A gap from dropping squares of the density: the π electrons of the molecule C=[Si](O)Cl

The molecule CH₃ClOSi (SMILES C=[Si](O)Cl). Bond lengths in Å: C–Si 1.75. We keep 6 electrons in 4 localized RHF/cc-pVDZ orbitals, and freeze the other 42. Filled in the mean field: 1 = p(O), 2 = p(Cl), 3 = π(C–Si). Empty: 4 = π*(C–Si).
H = Σ h_pq E_pq + ½ Σ (pq|rs) (E_pq E_rs − δ_qr E_ps), where E_pq = a†_p↑ a_q↑ + a†_p↓ a_q↓. It is defined by these rounded integrals, in millihartree, with h_pq = h_qp and (pq|rs) = (qp|rs) = (rs|pq). Any others are small, and are set to zero.
h11 = −2039, h22 = −1735, h33 = −1476, h44 = −1371, h12 = −9, h13 = −49, h14 = −56, h23 = −44, h24 = 10, h34 = 77
(11|11) = 712, (11|22) = 186, (11|33) = 201, (11|44) = 274, (22|22) = 510, (22|33) = 177, (22|44) = 225, (33|33) = 407, (33|44) = 347, (44|44) = 352
(13|13) = 3, (14|14) = 31, (23|23) = 3, (24|24) = 16, (34|34) = 90
(11|12) = −6, (11|13) = 6, (11|14) = 101, (11|23) = 5, (11|24) = −14, (11|34) = −40, (22|12) = −2, (22|13) = 5, (22|14) = −7, (22|23) = 7, (22|24) = 50, (22|34) = −33, (33|12) = 3, (33|13) = −11, (33|14) = −23, (33|23) = −10, (33|24) = −24, (33|34) = 67, (44|12) = 3, (44|14) = −13, (44|24) = −21, (44|34) = 13
(12|14) = −3, (12|24) = −1, (13|14) = −1, (13|23) = 2, (13|34) = −14, (14|24) = 2, (14|34) = −4, (23|24) = −1, (23|34) = −12, (24|34) = −2

The aim is a proved window on the lowest singlet level, with a gap that comes from an operator below H whose levels can be written down. The exact low levels and their states were computed first, by diagonalization. No proof relies on them, but they were used to pose the problem, and help to choose where to start, which bounds to try or keep and when to stop. A ket such as |22ud⟩ is the normalized, spin-adapted configuration with those occupations n1, n2, …, where u and d are single electrons that raise and lower the running spin by ½ (Condon–Shortley phases, creators in orbital order). Numbers are shown rounded, so 0.00 need not be exactly zero, and bounds are rounded outwards. Any number whose inputs aren't all shown comes from unrounded values, and a list of the lowest or largest may stop within a tie.

Setting up
E₁ ≤ E₂ ≤ … are the levels of H on the 10 singlet configurations of 6 electrons.
Measure energies from ⟨2220|H|2220⟩ = 2h11 + 2h22 + 2h33 + (11|11) + (22|22) + (33|33) + 4(11|22) + 4(11|33) + 4(22|33) − 2(13|13) − 2(23|23) = −2·2039 − 2·1735 − 2·1476 + 712 + 510 + 407 + 4·186 + 4·201 + 4·177 − 2·3 − 2·3 = −6627. The mean field of |2220⟩, F_pq = h_pq + Σ_r n_r [(pq|rr) − ½(pr|rq)], has F11 = −556, F22 = −502, F33 = −319, F44 = 184, F12 = −13, F13 = −44 and F23 = −37, with the rest at most 1 in size.
The lowest diagonal energies:
  |2220⟩ at 0
  ⟨22ud|H|22ud⟩ = F44 − F33 − (33|44) + 2(34|34) = 184 + 319 − 347 + 2·90 = 336 (π → π*)
  ⟨2u2d|H|2u2d⟩ = F44 − F22 − (22|44) + 2(24|24) = 184 + 502 − 225 + 2·16 = 493 (p(Cl) → π*)
  ⟨u22d|H|u22d⟩ = F44 − F11 − (11|44) + 2(14|14) = 184 + 556 − 274 + 2·31 = 528 (p(O) → π*)
  |2202⟩ at 557, |u2d2⟩ at 678

A trial state for E₁
Let ψ be the normalized lowest state in a trial space of selected configurations, with the mean μ (an upper bound), the residual r = (H − μ)ψ and the variance σ² = |r|². Select |2220⟩. Then μ = 0.0 and σ² = 9370. Adding a configuration f, with residual r and Δ = H_ff − μ, should lower μ by the second-order gain √(Δ²/4 + r²) − Δ/2 ≈ r²/Δ. Each addition cancels its share of σ², but brings new residuals.
Candidates to add:
  |2202⟩ (π² → π*²): r = 90, Δ = 557, gain 14, share 86%
  |2022⟩: r = 16, Δ = 1366, gain 0.19, share 3%
  |0222⟩ (p(O)² → π*²): r = 31, Δ = 1510, gain 0.64, share 10%
Add |2202⟩, the best one of these for μ. Then μ = −14.18 and σ² = 1530. Instead, |2022⟩ gives μ = −0.2, σ² = 9110; |0222⟩ gives μ = −0.6, σ² = 8420. If the first level is E and the second is at least β > μ, then ⟨(H − E)(H − β)⟩ ≥ 0 gives Temple's bound E ≥ μ − σ²/(β − μ), whose last term is the loss.

Dropping every square
For any occupations ν, put ρ_pp = n_p − ν_p and, for p < q, ρ_pq = E_pq + E_qp. With a and b running over these pairs, H = c + Σ u_a ρ_a + W, where W = ½ Σ (a|b) ρ_a ρ_b and u_pq = h_pq + Σ_r [ν_r (pq|rr) − ½(pr|rq)]. Any part of W with a positive definite matrix is a sum of squares and can be dropped, as in Onsager's argument.
Take ν from |2220⟩, so that u_pq = F_pq + ½ Σ_r (ν_r − 1)(pr|rq):
  u11 = −556 + ½(712 + 3 − 31) = −214
  u22 = −502 + ½(510 + 3 − 16) = −253.5
  u33 = −319 + ½(3 + 3 + 407 − 90) = −157.5
  u44 = 184 + ½(31 + 16 + 90 − 352) = 76.5
  u14 = 0 + ½(101 − 1 − 14 + 13) = 49.5
  u24 = −1 + ½(−3 + 50 − 12 + 21) = 27
  u34 = 0 + ½(−1 − 1 + 67 − 13) = 26
  u12 = −17, u13 = −44.5, u23 = −37.5
There W has the mean ½ Σ (pq|pq)⟨ρ_pq²⟩ = 31 + 16 + 90 = 137, so c = −137. The rounded matrix (a|b) is positive definite, by an exact check, once 1 is added to each (pq|pq) with p < q. As ρ_pq² ≤ 4, this shows that W ≥ −½·1·4·6 = −12. That leaves the one-electron operator 1101 + Σ u_pq E_pq. Rotating the orbitals to diagonalize u turns its diagonal into −217.4, −290.7, −127.8 and 87.5. The lowest fillings in this sector:
  2220, one singlet: 1101 − 2·217.43 − 2·290.7 − 2·127.8 = −170.9
  2211, one singlet: −170.9 + 127.8 + 87.5 = 44.4
  1221, one singlet: −170.9 + 217.4 + 87.5 = 134.0
So E₁ ≥ −171 and E₂ ≥ 44. With β = 44, E₁ ≥ −14.18 − 1530/58.2 = −40.5.

Keeping the Coulomb terms
For a diagonal bound, keep back C = ½κ Σ (pp|qq) ρ_pp ρ_qq − ½η Σ ρ_pp² from W, and borrow ½ε ρ_pq² for each p < q, with ε large enough that the rest is positive definite given Σ ρ_pp = 0. Since ρ_pq is at most m = 2 − |n_p + n_q − 2| in size, H is at least the diagonal B = c + Σ u_pp ρ_pp + C − Σ |u_pq| m − ½ε Σ m². Scan 21 pairs of κ and η. With β for level 2 of B, these rows have the best pair and some others:
  κ = 0 and η = 0: ε = 1, β = −117.5
  κ = 0.5 and η = 0: ε = 27, β = −205
  κ = 0.8 and η = 0: ε = 169, β = −795
  κ = 1 and η = 5: ε = 2928.5, β = −17346
  κ = 1 and η = 10: ε = 1434, β = −8399
  κ = 1 and η = 20: ε = 687.5, β = −3960
  κ = 1 and η = 40: ε = 315.5, β = −1808
With κ = 0 and η = 0, an exact check allows ε = 1, and B is lowest in this sector for these occupations:
  2220, one singlet: −137 + 0 + 0 − 205 − 6 = −348
  2211, one singlet: −137 + 234 + 0 − 210.5 − 4 = −117.5
  1221, one singlet: −137 + 290.5 + 0 − 213.5 − 4 = −64
So E₁ ≥ −348 and E₂ ≥ −118. With β = −118, which isn't above μ, there's no bound yet.
Keeping squares within bonds was also tried, and gives β = −88 (computed), so it isn't used. Treating the lowest few configurations exactly was also tried, and gives β = 218 in the best try (computed), but the simpler bounds above are kept.

Improving the trial state for E₁
Candidates to add:
  |22ud⟩: r = 0.156·76 = 11.9, Δ = 350, gain 0.40, share 9%
  |2u2d⟩: r = −0.156·17 − 0.988·1.4 = −4.0, Δ = 507, gain 0.032, share 1%
  |2ud2⟩: r = 0.156·35.4 + 0.988·2.8 = 8.3, Δ = 697, gain 0.099, share 5%
  |2022⟩ (p(Cl)² → π*²): r = 0.988·16 − 0.16·3 = 15.3, Δ = 1380, gain 0.17, share 15%
  |u2d2⟩ (p(O) π → π*²): r = 0.16·41 + 0.988·5.7 = 12, Δ = 692, gain 0.21, share 9%
  |0222⟩: r = 0.988·31 − 0.156·3 = 30.16, Δ = 1524, gain 0.60, share 59%
Add all but |2u2d⟩ and |2ud2⟩, the best four of these for the window. Then μ = −15.65 and σ² = 115. So E₁ ≥ −15.65 − 115/59.65 = −17.58. From here, aim for a window of at most 0.5 on E₁.
Candidates to add:
  |2u2d⟩: r = −4.3, Δ = 509, gain 0.036, share 16%
  |2ud2⟩: r = 9.36, Δ = 699, gain 0.13, share 76%
  |ud22⟩: r = −2.966, Δ = 1029, gain 0.00855, share 8%
Add |2ud2⟩, the best one of these for the window. Then μ = −15.78 and σ² = 25.9. So E₁ ≥ −15.778 − 25.9/59.8 = −16.22. Instead, |2u2d⟩ gives μ = −15.69, σ² = 88.4, E₁ ≥ −17.18; |ud22⟩ gives μ = −15.66, σ² = 108, E₁ ≥ −17.48.

Result
So E₁ lies in [−16.22, −15.77], a window of 0.45. Diagonalization gives E₁ = −15.817 and E₂ = 298 (computed).
Temple's loss with each β, for the states with σ² = 1530 and 25.86:
  no squares kept, β = 44: 26 and 0.43
  Coulomb terms, β = −118: no bound
  the exact E₂, β = 298: 4.9 and 0.082

A second case: 4 electrons in 3 orbitals of the molecule C=[Si](O)Cl with its H5–C–Si–Cl dihedral at 70°

The molecule CH₃ClOSi (SMILES C=[Si](O)Cl), turned about its C–Si bond so that the dihedral H5–C–Si–Cl is 70° (from 0°). Bond lengths in Å: C–Si 1.75; Si–Cl 1.99. We keep 4 electrons in 3 localized RHF/6-31G* orbitals, and freeze the other 44. Filled in the mean field: 1 = p(O), 2 = π(C–Si). Empty: 3 = σ*(C–Si–Cl).
Now H has these integrals:
h11 = −1658, h22 = −1125, h33 = −732, h12 = −17, h13 = 24, h23 = 4
(11|11) = 700, (11|22) = 196, (11|33) = 259, (22|22) = 435, (22|33) = 310, (33|33) = 345
(12|12) = 1, (13|13) = 7, (23|23) = 58
(11|12) = −2, (11|13) = −38, (11|23) = 33, (22|12) = −6, (22|13) = 10, (22|23) = −68, (33|12) = 2, (33|13) = 6, (33|23) = 6
(12|13) = 2, (12|23) = 6, (13|23) = −1

The aim is a proved window on the lowest singlet level, with a gap that comes from an operator below H whose levels can be written down. Again the exact levels and states were used to pose the problem, and help to choose where to start, which bounds to try or keep and when to stop.

Setting up
E₁ ≤ E₂ ≤ … are the levels of H on the 6 singlet configurations of 4 electrons.
Measure energies from ⟨220|H|220⟩ = 2h11 + 2h22 + (11|11) + (22|22) + 4(11|22) − 2(12|12) = −2·1658 − 2·1125 + 700 + 435 + 4·196 − 2 = −3649. The mean field of |220⟩ has F11 = −567, F22 = −299, F33 = 341 and F12 = −25.
The lowest diagonal energies:
  |220⟩ at 0
  ⟨2ud|H|2ud⟩ = F33 − F22 − (22|33) + 2(23|23) = 341 + 299 − 310 + 2·58 = 446 (π → σ*)
  ⟨u2d|H|u2d⟩ = F33 − F11 − (11|33) + 2(13|13) = 341 + 567 − 259 + 2·7 = 663 (p(O) → σ*)
  ⟨202|H|202⟩ = 2F33 − 2F22 + (22|22) + (33|33) − 4(22|33) + 2(23|23) = 2·341 + 2·299 + 435 + 345 − 4·310 + 2·58 = 936 (π² → σ*²)

A trial state for E₁
Select |220⟩. Then μ = 0.0 and σ² = 3415.
Candidates to add:
  |202⟩: r = 58, Δ = 936, gain 3.6, share 99%
Add it. Then μ = −3.58 and σ² = 96.7.

Dropping every square
Take ν from |220⟩, so that u_pq = F_pq + ½ Σ_r (ν_r − 1)(pr|rq):
  u11 = −567 + ½(700 + 1 − 7) = −220
  u22 = −299 + ½(1 + 435 − 58) = −110
  u33 = 341 + ½(7 + 58 − 345) = 201
  u23 = 0 + ½(2 − 68 − 6) = −36
  u12 = −28.5, u13 = −19
There W has the mean ½ Σ (pq|pq)⟨ρ_pq²⟩ = 7 + 58 = 65, so c = −65. The rounded matrix (a|b) is positive definite, by an exact check, once 0.5 is added to each (pq|pq) with p < q. As ρ_pq² ≤ 4, this shows that W ≥ −½·0.5·4·3 = −3. That leaves the one-electron operator 592 + Σ u_pq E_pq. Rotating the orbitals to diagonalize u turns its diagonal into −228.7, −106.0 and 205.7. The lowest fillings in this sector:
  220, one singlet: 592 − 2·228.7 − 2·106.0 = −77.4
  211, one singlet: −77.4 + 106.0 + 205.7 = 234.3
  121, one singlet: −77.4 + 228.7 + 205.7 = 357.0
So E₁ ≥ −78 and E₂ ≥ 234. With β = 234, E₁ ≥ −3.58 − 96.7/238 = −3.99.

Keeping squares within bonds
To keep more, split the orbitals into pieces, and keep back from W some squares within single pieces. Borrow ½ε ρ_pq² for each pair across pieces, with ε the least whole number that makes the rest positive definite given Σ ρ_pp = 0. For such a pair u ρ_pq − ½ε ρ_pq² ≥ −(|u| + ε) m, where m can be n_p + n_q, 2 or 4 − n_p − n_q, and we take these for ν_p + ν_q below, at and above 2. What remains is a sum of independent pieces, whose levels add.
The pieces are (2,3) and orbital 1. With nothing kept, ε = 1 and level 2 is β = 176.5, with the second singlet of (2,3). Each round scans a grid of multiples for each square, and a grid of changes to all of them at once. Each row is the best of one scan.
Changing these multiples of squares, with any others as they were (a negative one is borrowed):
  20(ρ23 + 0.6(ρ33 − ρ22))²: ε = 3, β = 273
  −100(ρ22 + ρ33)²: ε = 1, β = 176.5
  15(ρ23 + 0.6(ρ33 − ρ22))² and −25(ρ22 + ρ33)²: ε = 1, β = 258
Keep 20(ρ23 + 0.6(ρ33 − ρ22))². Level 2 then has the second singlet of (2,3). Another round finds nothing worth keeping.
Keeping 20(ρ23 + 0.6(ρ33 − ρ22))², an exact check allows ε = 3. The pairs across pieces take c to −109 and the u_pp to −188.5, −78.5 and 201. Each piece's levels, for 0, 1, 2, … electrons:
  (2,3): 186; 105, 443; singlets 36, 382, 724 and triplet 308; 228, 566; 431
  orbital 1: 377; 188.5; 0
The lowest sums that can be a singlet:
  nothing excited: −109 + 36.5 + 0 = −72.5
  the second singlet of (2,3): −109 + 382 + 0 = 273.0
  three electrons in (2,3) and one electron in orbital 1: −109 + 227.8 + 188.5 = 307.3
So E₁ ≥ −73 and E₂ ≥ 273. With β = 273, E₁ ≥ −3.5803 − 96.73/276.6 = −3.931.

Keeping the Coulomb terms
Scan 21 pairs of κ and η. With β for level 2 of B, these rows have the best pair and some others:
  κ = 0 and η = 0: ε = 0.5, β = 125
  κ = 0.5 and η = 5: ε = 8.5, β = 136
  κ = 0.5 and η = 10: ε = 5.5, β = 140
  κ = 0.5 and η = 20: ε = 3, β = 137.5
  κ = 0.5 and η = 40: ε = 1.5, β = 122
  κ = 0.8 and η = 10: ε = 62, β = −5.5
  κ = 1 and η = 10: ε = 587.5, β = −1642
With κ = 0.5 and η = 10, an exact check allows ε = 5.5, and B is lowest in this sector for these occupations:
  220, one singlet: −65 + 0 + 0 − 110 − 22 = −197
  211, one singlet: −65 + 311 + 30 − 119.5 − 16.5 = 140
  121, one singlet: −65 + 421 + 121.75 − 102.5 − 16.5 = 358.75
So E₁ ≥ −197 and E₂ ≥ 140. With β = 140, E₁ ≥ −3.58 − 96.7/144 = −4.26.

Giving the squares back to the lowest configurations
On |220⟩ and |2ud⟩, B is −197 and 140, whereas H_ff is 0 and 446. On the rest, B ≥ 358. Of three such sets of lowest configurations that were tried, this one best combines a wide gap with a small matrix.
Let i and j run over a model space, and on the span of the other configurations let H be at least a diagonal matrix with entries b_f > e. Completing the square in their amplitudes folds them into the effective Hamiltonian M_ij = H_ij − Σ_f H_if H_fj/(b_f − e) (Löwdin's partitioning). As H − e has no more negative eigenvalues than M − e, and M falls as e rises, level k is at least the lesser of e and M's k-th eigenvalue.
Fold into |220⟩ and |2ud⟩, with b_f = B_f and e = 345. This e is a round value near the best one, which was found numerically. The largest terms:
  |202⟩: couplings 58, 105; H_ff = 936, b_f − e = 181
  |u2d⟩: couplings 0, 21; H_ff = 663, b_f − e = 14
  |ud2⟩: couplings 1.4, 10; H_ff = 1017, b_f − e = 321
  |022⟩: couplings 7, −2.8; H_ff = 1839, b_f − e = 802
Then:
  M11 = 0 − 58²/181 − 7²/802 − 1.4²/321 = −19
  M22 = 446 − 105²/181 − 21²/14 − 10²/321 − … = 353
  M12 = 0 − 58·105/181 − 1.4·10/321 + 7·2.8/802 = −34
M's lower triangle:
  |220⟩: −19
  |2ud⟩: −34, 353
Its eigenvalues are −22 and 356. So E₂ ≥ 345. With β = 345, E₁ ≥ −3.580 − 96.7/349 = −3.858.

Improving the trial state for E₁
Candidates to add:
  |2ud⟩: r = −0.0616·104.7 = −6.45, Δ = 450, gain 0.092, share 43%
  |ud2⟩: r = 0.998·1.41 + 0.062·19.8 = 2.63, Δ = 1021, gain 0.0068, share 7%
  |022⟩ (p(O)² → σ*²): r = 0.9981·7 − 0.062 = 6.925, Δ = 1843, gain 0.026, share 50%
Add |2ud⟩ and |022⟩, the best two of these for the window. Then μ = −3.7009 and σ² = 8.81. So E₁ ≥ −3.7009 − 8.81/349 = −3.7262.

Result
So E₁ lies in [−3.7262, −3.7009], a window of 0.0253. Diagonalization gives E₁ = −3.70961 and E₂ = 423 (computed).
Temple's loss with each β, for the states with σ² = 96.7 and 8.81:
  no squares kept, β = 234: 0.41 and 0.037
  squares within bonds, β = 273: 0.35 and 0.032
  Coulomb terms, β = 140: 0.67 and 0.061
  folding, β = 345: 0.28 and 0.025
  the exact E₂, β = 423: 0.23 and 0.021